⁷³Kr in the p3/2–f5/2–p1/2 shell model with a Gaussian force, spin 1/2

⁷³Kr is modelled as eight protons and nine neutrons outside an inert ⁵⁶Ni core, in the finite basis of the orbits 1p3/2, 0f5/2 and 1p1/2 at ε = 0, 0.8 and 1.1 MeV. They interact only through the force v exp(−r₁₂²/b²), for oscillator orbitals of length b, with v = −36, −24, −6 and 15 MeV in triplet-even, singlet-even, triplet-odd and singlet-odd states. Bound E, the lowest of the 1,089 levels with spin I = 1/2.

Bounds are rounded outwards (lower ones down, upper ones up). Gaps come from the printed numbers, and each set of other percentages is rounded to sum to 100%, counting any unlisted rest.

Diagonal elements of the interaction V, in MeV:
p3/2–p3/2, J = 0…3: −1.55, −1.09, −0.61, −2.10
p3/2–f5/2, J = 1…4: −2.56, −1.27, −0.86, −1.02 (T = 0) and −0.30, −0.35, −0.23, −0.78 (T = 1)
p3/2–p1/2, J = 1, 2: −2.24, −2.10 (T = 0) and −0.22, −1.01 (T = 1)
f5/2–f5/2, J = 0…5: −1.44, −0.94, −0.64, −0.80, −0.32, −1.99
f5/2–p1/2, J = 2, 3: −0.60, −1.70 (T = 0) and −0.69, −0.25 (T = 1)
p1/2–p1/2, J = 0, 1: −0.88, −1.56
Between J = 0 pairs in p3/2, f5/2, p1/2, V ≈ [−1.55, −0.44, −0.94; −0.44, −1.44, −0.35; −0.94, −0.35, −0.88].

Average over all determinants of protons (p3/2)⁴ (f5/2)⁴, neutrons (p3/2)⁴ (f5/2)⁵. Pair counts times means of the unrounded V, isospin 0 then 1, are 10·(−1.7990) + 18·(−0.7676) for p3/2–p3/2, 18·(−1.2181) + 54·(−0.4681) for p3/2–f5/2 and (35/3)·(−1.4417) + (73/3)·(−0.5026) for f5/2–f5/2. With Σε = 7.2, this centroid, taken without regard to spin, is −100.86.

H is the sum over 136 pairs of V + (ε₁ + ε₂)/16, whose lowest eigenvalues, with their (J, T), are at least −3.430 (1, 0), −3.207 (1, 0), −2.449 (0, 1), −2.411 (2, 0) and −2.393 (3, 0). So E ≥ 136·(−3.430) ≥ −466.48. By Sasaki's bound one pair state holds at most (17 − 1)/2 = 8 pairs, so filling the multiplets gives E ≥ 24·(−3.430) + 24·(−3.207) + 24·(−2.449) + 40·(−2.411) + 24·(−2.393) ≥ −371.94.

Minimizing ⟨H⟩ over two-body density matrices that obey necessary conditions gives a lower bound. Coupled to good angular momentum, the matrix has 63 entries, with ⟨I²⟩ = 3/4 and ⟨T²⟩ ≥ 3/4. D, Q and G require ⟨O†O⟩ ≥ 0 for O = aa, a†a† and a†a, and T1 and T2 require ⟨O†O + OO†⟩ ≥ 0 for a†a†a† and a†a†a, in blocks labelled by the rank and isospin of O. Where a row's optimum clearly violates a block not yet imposed, one is named.
conditions | blocks, largest size | E ≥ | gap | violated eigenvalue | time
D | 10, 5 | −304.20 | 1457% | G(1, 0): −17 | 40 ms
DQ | 20, 5 | −133.20 | 148% | G(1, 0): −1.6 | 50 ms
DG | 22, 8 | −119.68 | 44% | Q(2, 0): −0.19 | 80 ms
DQG | 32, 8 | −117.97 | 31% | T2(7/2, 1/2): −0.11 | 0.1 s
+T1 | 45, 22 | −117.93 | 31% | T2(7/2, 1/2): −0.092 | 0.2 s
+T2 | 60, 66 | −116.74 | 22% | – | 1 s
From above, diagonalization (13,029 states, 9.9 s) gives −113.92. So −116.74 ≤ E ≤ −113.92 MeV, with the lower bound from the +T2 row, whose own certificate isn't printed. Gaps to that upper bound are shares of 13.06 MeV, the trial state's gain below the centroid.

In the trial state, the DQG certificate's squares make up its gap of 4.05 MeV (G 79%, Q 21%). Of its 12 G blocks, these matter most. Listed, from unrounded values, are the lowest eigenvalue at the DQ optimum, the MeV lost if the block is dropped, its squares' value in the trial state, and the main transitions in its leading square.
block | eigenvalue | loss | value | transitions
(1, 1) | −0.85 | 1.8 | 1.61 | 29% f5/2→f5/2, 23% f5/2→p3/2, 17% p3/2→p3/2
(3, 0) | −1.01 | 1.2 | 0.92 | 56% f5/2→f5/2, 23% f5/2→p3/2, 18% f5/2→p1/2
(2, 0) | −1.11 | 0.23 | 0.21 | 51% f5/2→p3/2, 36% f5/2→p1/2, 9% p1/2→f5/2
(1, 0) | −1.56 | 0.22 | 0.07 | 54% p3/2→p3/2, 37% f5/2→p3/2, 5% f5/2→f5/2
(2, 1) | −0.22 | 0.049 | 0.12 | 42% f5/2→p1/2, 38% p1/2→p3/2, 9% f5/2→p3/2
(3, 1) | −0.16 | 0.031 | 0.16 | 68% f5/2→p1/2, 15% f5/2→p3/2, 11% f5/2→f5/2
(4, 0) | −0.71 | 0.021 | 0.09 | 92% f5/2→p3/2, 8% p3/2→f5/2
(0, 1) | −0.55 | 0.0055 | 0.01 | 72% p3/2→p3/2, 21% p1/2→p1/2, 7% f5/2→f5/2

The orbits' occupations (uncertified), and the number of pairs in the fullest J = 0 isotriplet:
optimum | p3/2 | f5/2 | p1/2 | pairs
DQ | 6.71 | 7.53 | 2.75 | 14.75
DQG | 7.67 | 5.69 | 3.64 | 3.44
+T1 | 7.61 | 5.76 | 3.63 | 3.48
+T2 | 7.83 | 5.40 | 3.77 | 3.06
diagonalization | 7.91 | 5.28 | 3.82 | 2.94

The lowest level of each of these spins, with the same H, has these two lower bounds and upper bound:
I | DQG | +T2 | E ≤
1/2 | −117.97 | −116.74 | −113.92
3/2 | −117.90 | −116.71 | −115.39
5/2 | −117.78 | −116.61 | −115.48
7/2 | −117.61 | −116.41 | −114.58
9/2 | −117.38 | −116.12 | −114.81
11/2 | −117.09 | −115.73 | −114.00
13/2 | −116.74 | −115.24 | −114.22
These figures can't order I = 1/2, 3/2, 7/2, 9/2 or 11/2 against I = 5/2. Above the I = 5/2 level, I = 13/2 lies at 0.24 to 2.39 MeV.